BN¹¹⁺ at a bond length of 0.6: a lower bound from the local energy, built term by term

An electron moves around two fixed nuclei on the z axis: A, of charge 7, at z = −0.3, and B, of charge 5, at z = 0.3. Its distances are a from A and b from B. E is the ground-state energy. In atomic units, without the constant Coulomb energy between A and B,
  H = −∇²/2 + V, with V = −7/a − 5/b.
A large variational calculation gives E ≈ −33.1704 (computed), and the continuum starts at 0. The task is to prove a lower bound without a basis set.

The configurations are |a − b| ≤ 0.6 ≤ a + b. Let c = (a² + b² − 0.36)/(2ab), the cosine of the angle between the directions to A and B. The lowest state is unique and has no nodes, so it is a function of a and b. With Δ = ∇²,
  |∇a|² = 1, |∇b|² = 1, ∇a·∇b = c, Δa = 2/a, Δb = 2/b.

The local energy of φ = exp(−S) is
  W = Hφ/φ = V + ΔS/2 − |∇S|²/2.
For any state ψ of this form, integration by parts gives ⟨ψ|H − W|ψ⟩ = ∫|∇ψ − ψ∇φ/φ|²/2 ≥ 0, so E ≥ inf W (Barta's inequality). Here S must be finite inside the region. It may have cusps, but no kink across a surface, which would add a delta function to W. W is concave in the coefficients of S, so optimizing them is a convex problem with one constraint for each configuration, and only a few constraints are active. Adding a multiple of f to S changes W at the rate Δf/2 − ∇S·∇f. It can raise the best bound by at most its coefficient times the sum of these rates, weighted by the active constraints' Lagrange multipliers. Limits are for ε → 0⁺. Where W diverges, the constraint is that its leading coefficient is not negative, and the rates are those of that coefficient. The rates use the printed coefficients. Multipliers and optimized values are only computed. The multipliers add up to 1, apart from those where W diverges, and negligible ones are left out. “Proved” means that W ≥ the bound, with its denominators cleared, was verified rigorously for all configurations by Bernstein subdivision. Proved bounds are rounded down, and the gaps and their percentages come from the bounds and E as printed.

Start with S = αa + βb, for which
  W = (α − 7)/a + (β − 5)/b − α²/2 − β²/2 − αβc.
With β = 5 and α = 7, E ≥ −72 is proved, which leaves a gap of 39 to the computed E.
At the optimum, the active constraints are:
  (1) a = 0.2, b = 0.8 (on the axis, on the side of A): W = −α²/2 − αβ − β²/2 + 5α + 5β/4 − 165/4, multiplier 1
  (2) a = 0.6 + ε, b = ε (at B): εW → β − 5, multiplier 11
  (3) a = ε, b = 0.6 + ε (at A): εW → α − 7, multiplier 7
Constraint (1) lies on a = b − 0.6, where
  W = (β − 5)/b − (α + β)²/2 + 5(α − 7)/(5b − 3).

Each new term comes from a scan of simple ones, with constants sized from the variational wave function. Every candidate in turn is added, with all the coefficients roughly optimized, and one is picked by how much of the gap it closes, with a penalty for a long Δf. The other candidates shown are sampled afterwards, favouring those that gain, but leaving out any that beat it or nearly tie. Pairs of the candidates shown are tried too, though some may be skipped. A pair is kept only if it looks clearly better than those tried that include the term picked and have no tiny coefficient. The search also tries dropping a term that it added earlier, or changing any constant in it. These tries are reported only when they are adopted.

Round 1. About 30 candidates are tried for a term γf, including these:
  f = a²/(0.2 + a²), Δf = −10(5a² − 3)/(1 + 5a²)³.
  f = b/(0.5 + a), Δf = 2/(b(0.5 + a)) − 2b/(a(0.5 + a)²) − 2c/(0.5 + a)² + 2b/(0.5 + a)³.
  f = ln(0.5 + (a − b)²), Δf = 4(a − b)/(a(0.5 + (a − b)²)) − 4(a − b)/(b(0.5 + (a − b)²)) + 4(1 − c)/(0.5 + (a − b)²) + 8(a − b)²(c − 1)/(0.5 + (a − b)²)².
  f = ab, Δf = 2a/b + 2b/a + 2c. It makes ε²W → −2γ² at a = 1/ε + 0.6, b = 1/ε, so γ = 0.
The rates are left out, because not all their weighted sums are reliable.
With all the coefficients optimized again:
  f | best γ | bound
  a²/(0.2 + a²) | no gain (meaning under about 1% of what is left to gain)
  b/(0.5 + a) | −3.8 | −50
  ln(0.5 + (a − b)²) | −1.6 | −35
Keep ln(0.5 + (a − b)²), so that S = αa + βb + γ ln(0.5 + (a − b)²).
With γ = −1.63, β = 2.8 and α = 4.8, E ≥ −34.61 is proved, which leaves a gap of 1.4.
At the optimum, the active constraints are:
  (1) a = 0.22, b = 0.53 (on the side of A): multiplier 0.74
  (2) a = 0.072, b = 0.672 (on the axis, on the side of A): multiplier 0.23
  (3) a = 0.67, b = 0.07 (on the axis, on the side of B): multiplier 0.03
Constraint (3) lies on a = 0.6 + b, where
  W = (43β − 60γ − 215)/(43b) − (α + β)²/2 + 5(43α + 60γ − 301)/(43(3 + 5b)).

Round 2. About 25 candidates are tried for a term δf, including these:
  f = (a − b)³, Δf = −6a²/b + 30a + 6b²/a − 30b − 12ac + 12bc.
  f = ab/(a + b), Δf = −2(9ab − 25a⁴ − 25a³b − 25ab³ − 25b⁴)/(25ab(a + b)³).
  f = ln(0.1 + b²), Δf = 6/(0.1 + b²) − 4b²/(0.1 + b²)².
  f = b/(0.5 + a).
  f = ln(0.3 + a + b), Δf = 2/(a(0.3 + a + b)) + 2/(b(0.3 + a + b)) − 2(1 + c)/(0.3 + a + b)².
With all the coefficients optimized again:
  f | rates at (1), (2), (3) | weighted sum | best δ | bound
  (a − b)³ | −3.10, 13.4, −13.8 | 0.37 | 0.077 | −34.55
  ab/(a + b) | −1.6, 4.2, 4.5 | −0.083 | no gain
  ln(0.1 + b²) | 3.3, −16, 18 | −0.70 | −0.097 | −34.54
  b/(0.5 + a) | 5.8, −23, 5.3 | −0.84 | −0.068 | −34.54
  ln(0.3 + a + b) | −0.95, −1.7, −1.3 | −1.1 | −0.28 | −34.28
Keep ln(0.3 + a + b), so that S = αa + βb + γ ln(0.5 + (a − b)²) + δ ln(0.3 + a + b).
With δ = −0.3, γ = −1.62, β = 3.09 and α = 5.08, E ≥ −34.33 is proved, which leaves a gap of 1.2.
The search went further, but those steps are left out, as each gained little or was not proved.

In all, S = 5.08a + 3.09b − 1.62 ln(0.5 + (a − b)²) − 0.3 ln(0.3 + a + b)
gives E ≥ −34.33. The gap is 3.0% of the first one, and 3.5% of the binding energy.